An entropy bound for a polygonal well

A particle in the plane has H = −∇² + N² (ħ²/2m = 1), where N = max[6x + y, 2x + 3y, y − x, −2x, −2x − 3y, 2x − 2y]. Enclose its lowest energy E₀.

Bounds are rounded outwards (lower ones down, upper ones up). Percentage gaps come from the rounded numbers as printed.

Cut the polygon N ≤ 1 into triangles from the origin. The polygon's sides are
  6x + y = 1 from (3/14, −2/7) to (1/8, 1/4): area 5/112, |∇N|² = 37
  2x + 3y = 1 from (1/8, 1/4) to (−2/5, 3/5): area 7/80, |∇N|² = 13
  y − x = 1 from (−2/5, 3/5) to (−1/2, 1/2): area 1/20, |∇N|² = 2
  −2x = 1 from (−1/2, 1/2) to (−1/2, 0): area 1/8, |∇N|² = 4
  −2x − 3y = 1 from (−1/2, 0) to (1/10, −2/5): area 1/10, |∇N|² = 13
  2x − 2y = 1 from (1/10, −2/5) to (3/14, −2/7): area 1/35, |∇N|² = 8
So its area is A = 5/112 + 7/80 + 1/20 + 1/8 + 1/10 + 1/35 = 61/140, and |∇N|² has the mean μ = (185/112 + 91/80 + 1/10 + 1/2 + 13/10 + 8/35)/(61/140) = 1377/122.

The logarithmic Sobolev inequality and Gibbs's principle give βE₀ ≥ 2 + ln(πβ/Z) for every β > 0, where Z = ∫exp(−βN²) = A/β. The best β makes the right side 2. The logarithmic Sobolev bound is E₀ ≥ 2√(π/A) = 2√(140π/61) = 4√2135·√π/61 > 5.37.

The state exp(−aN²/2) has the energy μa + 1/a. The best width of the trial state gives E₀ ≤ 2√μ = 2√(1377/122) = 9√2074/61 < 6.72.

So 5.37 ≤ E₀ ≤ 6.72, a gap of 20% of the upper bound. A grid gives about 5.78 (uncertified).